A band-filling lower bound for the Hubbard model on the square bilayer at n = 2/3

Spin-½ electrons move on an infinite two-dimensional lattice with sites A and B in each cell. Each cell's bonds, with the far end's cell offset in brackets, are of two types:
  α: A–A(1,0), B–B(1,0), A–A(0,1), B–B(0,1), with t = 1
  β (between the layers): A–B, with t = 0.7
Each site has five bonds.

  H = −Σ_bonds t T_ij + Σ_sites U d_i,

with T_ij = Σ_σ (c†_iσ c_jσ + h.c.), n_i = n_i↑ + n_i↓ and d_i = n_i↑ n_i↓. Here U = 1. There are n = 2/3 electrons per site, or 4/3 per cell, and e is the ground-state energy per site. How well does Pauli's principle for the Hubbard operators bound e?

Bounds are rounded outwards (lower ones down, upper ones up), and a tiny safety margin can shift even round values. Gaps and percentages come from the printed numbers.

All sites are equivalent, so a ground state averaged over lattice symmetries and spin rotations has ⟨n_iσ⟩ = 1/3. Split c_σ into ξ_σ = c_σ(1 − n_−σ) and η_σ = c_σ n_−σ. Their mean anticommutators are 2/3 and 1/3, with no cross term. On a site Σ_σ η†η = 2d and ξ†η = 0, so for any μ and λ, H − μN is a quadratic form in (ξ, η). Each level ε of the hopping matrix gives it the block [[ε − μ, ε − λ], [ε − λ, ε − μ + 0.5]]. Since 0 ≤ A†A ≤ {A, A†} for any sum A of these operators, the matching block of occupations lies between 0 and diag(2/3, 1/3). Its least energy f is the sum of the negative eigenvalues of that diagonal matrix times the form's block. They solve E² − τE + D = 0, with τ the product's trace and D its determinant. With both spins,
  e ≥ (2/3)μ + 2 avg f(ε),
where avg is the mean over the levels.

At wave vector k the levels solve ε² + (4 cos k₁ + 4 cos k₂)ε + 3.51 + 2 cos 2k₁ + 4 cos(k₁ + k₂) + 4 cos(k₁ − k₂) + 2 cos 2k₂ = 0. Let w sum the products of t over the walks of j steps from A to each site. By j:
    1: 1 on A(−1,0), A(0,−1), A(0,1), A(1,0); 0.7 on B. Σw² = 4.49.
    2: 4.49 on A; 2 on A(−1,−1), A(−1,1), A(1,−1), A(1,1); 1.4 on B(−1,0), B(0,−1), B(0,1), B(1,0); 1 on A(−2,0), A(0,−2), A(0,2), A(2,0). Σw² = 48.0001.
    3: 10.47 on 4 sites; 8.743 on B; 4.2 on 4 sites; 3 on 8 sites; 2.1 on 4 sites; 1 on 4 sites. Σw² ≈ 679.12.
    4: 48.0001 on A; 29.88 on 4 sites; 26.572 on 4 sites; 18.94 on 4 sites; 8.4 on 8 sites; 6 on 4 sites; 4 on 8 sites; 2.8 on 4 sites; 1 on 4 sites. Σw² ≈ 11006.
The moment M_j = avg ε^j is (−1)^j w at the start, and M_2j = Σw². So M_2 = 4.49, M_4 = 48.0001, M_6 ≈ 679.12 and M_8 ≈ 11006, and odd ones vanish. Numbers marked ≈ are rounded from exact fractions, which the later steps use.

A site's |t| add up to 4.7, so x = ε/4.7 lies in [−1, 1], and any polynomial p(x) ≤ f there gives a bound. It suffices that p ≤ 0, p ≤ τ and p² − τp + D ≥ 0, which exact root isolation confirms. The mean of x^j is M_j/4.7^j, shown rounded where it is long.
  μ = −0.6, λ = −0.9: τ = ε + 23/30, D = −(1/45)ε − 1/30, p = −2.428x² + 1.528x − 0.27, and −0.4 + 2(−0.27 − 2.428 × 0.20326) gives e ≥ −1.9271.
  μ = −1.3, λ = −1.6: τ = ε + 22/15, D = −(1/45)ε − 11/225, p = −0.791x⁴ + 1.888x³ − 1.469x² + 0.415x − 0.069, and −13/15 + 2(−0.069 − 1.469 × 0.20326 − 0.791 × 0.098367) gives e ≥ −1.7575.
  μ = −1.1, λ = −1.4: τ = ε + 19/15, D = −(1/45)ε − 2/45, p = 1.664x⁶ − 2.193x⁵ − 1.581x⁴ + 3.615x³ − 1.767x² + 0.283x − 0.046, and −11/15 + 2(−0.046 − 1.767 × 0.20326 − 1.581 × 0.098367 + 1.664 × 0.063003) gives e ≥ −1.6451.
For the last, with each entry rounded from its exact value:
ε | τ | D | roots | f | p
−4.7 | −3.4333333 | 0.0600000 | −3.4157677, −0.0175656 | −3.4333333 | −3.4350000
−3.525 | −2.258 | 0.034 | −2.243, −0.015 | −2.258 | −2.461
−2.35 | −1.083 | 0.008 | −1.076, −0.007 | −1.083 | −1.085
−1.175 | 0.092 | −0.018 | −0.097, 0.189 | −0.097 | −0.287
0 | 1.267 | −0.044 | −0.034, 1.301 | −0.034 | −0.046
1.175 | 2.442 | −0.071 | −0.029, 2.470 | −0.029 | −0.037
2.35 | 3.617 | −0.097 | −0.027, 3.643 | −0.027 | −0.036
3.525 | 4.792 | −0.123 | −0.025, 4.817 | −0.025 | −0.027
4.7 | 5.967 | −0.149 | −0.025, 5.992 | −0.025 | −0.025

Upper bounds come from trial states. Uncorrelated sites, filled at random so as to minimize just the on-site terms, have energy 0. A Hartree–Fock state with no appreciable local spins and about equal densities on all sites gives e ≤ −1.4631. Separate strips holding 4/5 of the bonds, in matrix-product states of bond dimension 50, give e ≤ −1.1932. A gap is the distance from a lower bound to −1.4631, relative to the energy 1.4631 gained over the uncorrelated sites.

Higher degrees use longer walks:
highest degree allowed | μ | λ | lower bound | gap | seconds
2 | −0.6 | −0.9 | −1.9271 | 32% | 0.2
4 | −1.3 | −1.6 | −1.7575 | 20% | 0.3
6 | −1.1 | −1.4 | −1.6451 | 12% | 0.3
8 | −0.96 | −1.19 | −1.5612 | 6.7% | 0.3
12 | −0.85 | −1.07 | −1.5247 | 4.2% | 0.4
16 | −0.8 | −1.04 | −1.5123 | 3.4% | 0.6
24 | −0.82 | −1.05 | −1.4996 | 2.5% | 1

Bounding the two parts of H separately gives −1.5891 for the free band (at degree 24) and 0 for the on-site term, a gap of 8.6%. The table's last row closes 71% of that. With λ = μ, so that no multiple of ξ†η = 0 is added to H − μ Σ c†c, degree 24 gives −1.5563 in place of −1.4996.

Anderson's bound instead spreads one cell of H − μN over equivalent terms of an operator h on the sites A01 A10 A11 B11 A12 A21, numbered from 1, and takes its lowest level over all particle numbers. Sites are named by position, so B10 is site B of cell (1,0). The best weights, at μ = −0.44, round to
  h = −4(T_13 + T_23 + T_35 + T_36)/4 − 0.7 T_34 + 2 d_3 + 0.88 n_3.
With 0, 1, 2, … electrons the lowest levels are about 0.00, −1.72, −3.208, −3.208, −3.208, −3.208, −3.208, −3.208, −3.208, −3.208, −3.208, −0.24, 3.76. The proved minimum gives e ≥ [−3.2081 − 0.44 × 4/3]/2 ≥ −1.8974.
Below, n varies, and new upper bounds are from mean-field states.
n | separate parts | degree 24 | cluster | upper bound
1/4 | −0.8706 | −0.8599 | −1.1622 | −0.8484
1/2 | −1.3849 | −1.3366 | −1.7790 | −1.3111
2/3 | −1.5891 | −1.4996 | −1.8974 | −1.4631
3/4 | −1.6591 | −1.5432 | −1.9234 | −1.5013
1 | −1.7511 | −1.5308 | −1.8837 | −1.4860
The cluster never beats the degree-24 bound here.

Result: −1.4996 ≤ e ≤ −1.4631, a gap of 2.5%. The lower bound comes from band filling at degree 24, by a separate certificate that is not shown.